Choosing moments to bound the energy of a seven-site cluster with 13 bonds in the Hubbard model

The seven sites have one orbital each, and the 13 bonds are 1–2–…–7, 1–6, 1–7, 2–4, 2–5, 2–7, 3–7 and 4–6. The Hamiltonian is H = −t Σ hᵢⱼ + U Σ nᵢ↑nᵢ↓, where hᵢⱼ = Σσ (c†ᵢσ cⱼσ + h.c.) hops along a bond. Here t = −1 and U = 8, so energies are in units of |t|.

E₀ is the lowest energy of this finite lattice model with four electrons. Which of nine families of constraints raise a lower bound on it most?

Bounds are rounded outwards (lower ones down, upper ones up). Unless stated otherwise, gaps and percentages come from the printed numbers.

The one-electron levels are −2.381, −1.799, −1, −0.342, 0.719, 1 and 3.803, so four free electrons close a shell below a gap of 0.799, at a total of −8.36. With the interaction, the best determinant found, with Sᶻ = 2, gives E₀ ≤ −5.5216, and a Lanczos vector of spin 0 over 441 determinants gives E₀ ≤ −6.4977. Their difference, 0.9761, serves as the correlation energy.

A ground state makes the matrix ⟨A†B⟩ positive semidefinite for A, B in any list of operators, and has ⟨A†(Σnᵢ − 4)⟩ = 0, so the least ⟨H⟩ under these conditions is a lower bound. The first list has 1, cᵢσ, nᵢ, nᵢ↑nᵢ↓, cᵢ↑cᵢ↓, the spins Sᵢ and their adjoints. Averaging over spin rotations and the symmetry (1↔5, 4↔7) leaves 99 unknown moments, and the bound is −8.3603, which up to rounding is no better than dropping the interaction. No state has the optimal moments found. They make site 3 empty, single and double with probabilities p₀ = 0.273, p₁ = 0.727 and p₂ = 0.000, for which Cauchy–Schwarz limits √(⟨h₂₃⟩² + ⟨h₃₄⟩² + ⟨h₃₇⟩²) to √(8p₁)(√p₀ + √p₂) = 1.26, yet they have √(0.512² + 1.060² + 1.060²) = 1.58.

At site 1 the equations of motion are
  [c₁↑, H] = c₂↑ + c₆↑ + c₇↑ + 8n₁↓c₁↑,
  [n₁↓c₁↑, H] = 8n₁↓c₁↑ + (n₁↓c₂↑ − S⁻₁c₂↓ + c†₂↓c₁↑c₁↓) + (n₁↓c₆↑ − S⁻₁c₆↓ + c†₆↓c₁↑c₁↓) + (n₁↓c₇↑ − S⁻₁c₇↓ + c†₇↓c₁↑c₁↓).
They suggest some of these nine candidates, each taken together with adjoints, spin-rotated images and i ↔ j:
- Hubbard operators: nᵢ↓cᵢ↑ on the 7 sites
- bond hops: c†ᵢσ cⱼσ′ on the 13 bonds
- spin-dressed electrons: Sᶻᵢcⱼ↑ + S⁻ᵢcⱼ↓ on the 13 bonds
- charge-dressed electrons: nᵢcⱼ↑ on the 13 bonds
- spin-3/2 operators: S⁺ᵢcⱼ↓ on the 13 bonds
- electron triples: cᵢ↑cᵢ↓cⱼ↑ on the 13 bonds
- distant pair dressings: c†ₖ↓cᵢ↑cᵢ↓ on the 8 pairs i, k two bonds apart
- distant pairs: cᵢσ cₖσ′ on the 8 pairs i, k two bonds apart
- two-site density matrices: ρ ⪰ 0 on the 13 bonds

Each round tries every candidate left. The table gives the share of the remaining gap that it closes, and the best is kept. A row ends when its family is kept. We stop after six rounds. Figures for sets whose bounds aren't printed use unrounded values.

candidate | round 1 | round 2 | round 3 | round 4 | round 5 | round 6
Hubbard operators | 57% | 20%
bond hops | 62%
spin-dressed electrons | 0% | 5% | 61%
charge-dressed electrons | 1% | 4% | 28% | 19%
spin-3/2 operators | 0% | 1% | 1% | 1% | 3% | 3%
electron triples | 0% | 7% | 5% | 5% | 1% | 1%
distant pair dressings | 26% | 4% | 4% | 6% | 8%
distant pairs | 0% | 5% | 5% | 3% | 1% | 4%
two-site density matrices | 7% | 9% | 8% | 2% | 0.4% | 0.4%

round | added | moments | largest block | seconds for the kept set | E₀ ≥ | gap/correlation energy
1 | bond hops | 331 | 24 | 0.2 | −7.2038 | 72%
2 | Hubbard operators | 354 | 24 | 0.2 | −7.0646 | 58%
3 | spin-dressed electrons | 565 | 24 | 0.3 | −6.7169 | 22%
4 | charge-dressed electrons | 919 | 38 | 1 | −6.6763 | 18%
5 | distant pair dressings | 1274 | 48 | 2.0 | −6.6620 | 17%
6 | distant pairs | 1279 | 48 | 2.0 | −6.6557 | 16%

The spin-dressed electrons work together with the Hubbard operators: they raise the bound by 0.036 in round 2, but by 0.3477 in round 3. Once the bond hops are in, the gain from Hubbard operators falls from 1.064 to 0.1392. Leaving one family out of the final set multiplies its gap by 1.03 (bond hops), 2.2 (Hubbard operators), 2.4 (spin-dressed electrons), 1.25 (charge-dressed electrons), 1.12 (distant pair dressings) and 1.04 (distant pairs).

Here are some uncertified moments of the optima found, beside the symmetry-averaged trial state's. Some spin correlations are left out.

moment | round 1 | round 2 | round 6 | trial state
⟨n₁⟩ | 0.539 | 0.555 | 0.556 | 0.525
⟨n₂⟩ | 0.612 | 0.571 | 0.572 | 0.597
⟨n₃⟩ | 0.535 | 0.561 | 0.521 | 0.513
⟨n₄⟩ | 0.606 | 0.609 | 0.622 | 0.634
⟨n₆⟩ | 0.564 | 0.540 | 0.552 | 0.573
⟨n₁↑n₁↓⟩ | 0.002 | 0.003 | 0.005 | 0.007
⟨n₂↑n₂↓⟩ | 0.008 | 0.007 | 0.012 | 0.015
⟨n₃↑n₃↓⟩ | 0.004 | 0.004 | 0.008 | 0.012
⟨n₄↑n₄↓⟩ | 0.003 | 0.004 | 0.007 | 0.010
⟨n₆↑n₆↓⟩ | 0.008 | 0.007 | 0.011 | 0.015
⟨h₁₂⟩ | −0.789 | −0.760 | −0.755 | −0.773
⟨h₁₆⟩ | −0.620 | −0.562 | −0.569 | −0.588
⟨h₁₇⟩ | −0.294 | −0.410 | −0.376 | −0.286
⟨h₂₃⟩ | −0.340 | −0.374 | −0.299 | −0.241
⟨h₂₄⟩ | −0.430 | −0.331 | −0.329 | −0.363
⟨S₁·S₂⟩ | – | – | −0.093 | −0.107
⟨S₁·S₆⟩ | – | – | −0.029 | −0.030
⟨S₁·S₇⟩ | – | – | 0.023 | 0.030
⟨S₂·S₃⟩ | – | – | −0.001 | 0.010

The mean occupations per one-electron orbital, each rounded on its own, are:

level | round 1 | round 2 | round 6 | trial state
−2.381 | 1.797 | 1.642 | 1.651 | 1.724
−1.799 | 1.675 | 1.567 | 1.544 | 1.596
−1.000 | 0.241 | 0.571 | 0.497 | 0.293
−0.342 | 0.182 | 0.172 | 0.170 | 0.185
0.719 | 0.023 | 0.024 | 0.059 | 0.080
1.000 | 0.059 | 0.019 | 0.066 | 0.104
3.803 | 0.023 | 0.005 | 0.014 | 0.017

With the multipliers checked in interval arithmetic, the families kept give −6.6557 ≤ E₀ ≤ −6.4977. For other values of U, here is the bracket with the first list and Hubbard operators, and the share of it that one more family closes.

U | −8 | −2 | 1 | 2 | 4 | 16
E₀ ≤ | −18.570 | −9.916 | −7.847 | −7.467 | −6.974 | −6.152
E₀ ≥ | −19.305 | −10.177 | −7.909 | −7.654 | −7.426 | −7.228
bond hops | 0.3% | 18% | 34% | 32% | 31% | 26%
spin-dressed electrons | 19% | 46% | 71% | 72% | 73% | 65%
charge-dressed electrons | 58% | 47% | 38% | 35% | 34% | 29%
spin-3/2 operators | 0% | 0% | 0% | 0% | 0% | 0%
electron triples | 0% | 0% | 0% | 0% | 0% | 0%
distant pair dressings | 7% | 14% | 14% | 9% | 5% | 1%
distant pairs | 0% | 0% | 0% | 0% | 0% | 0%
two-site density matrices | 8% | 0.2% | 7% | 4% | 3% | 1%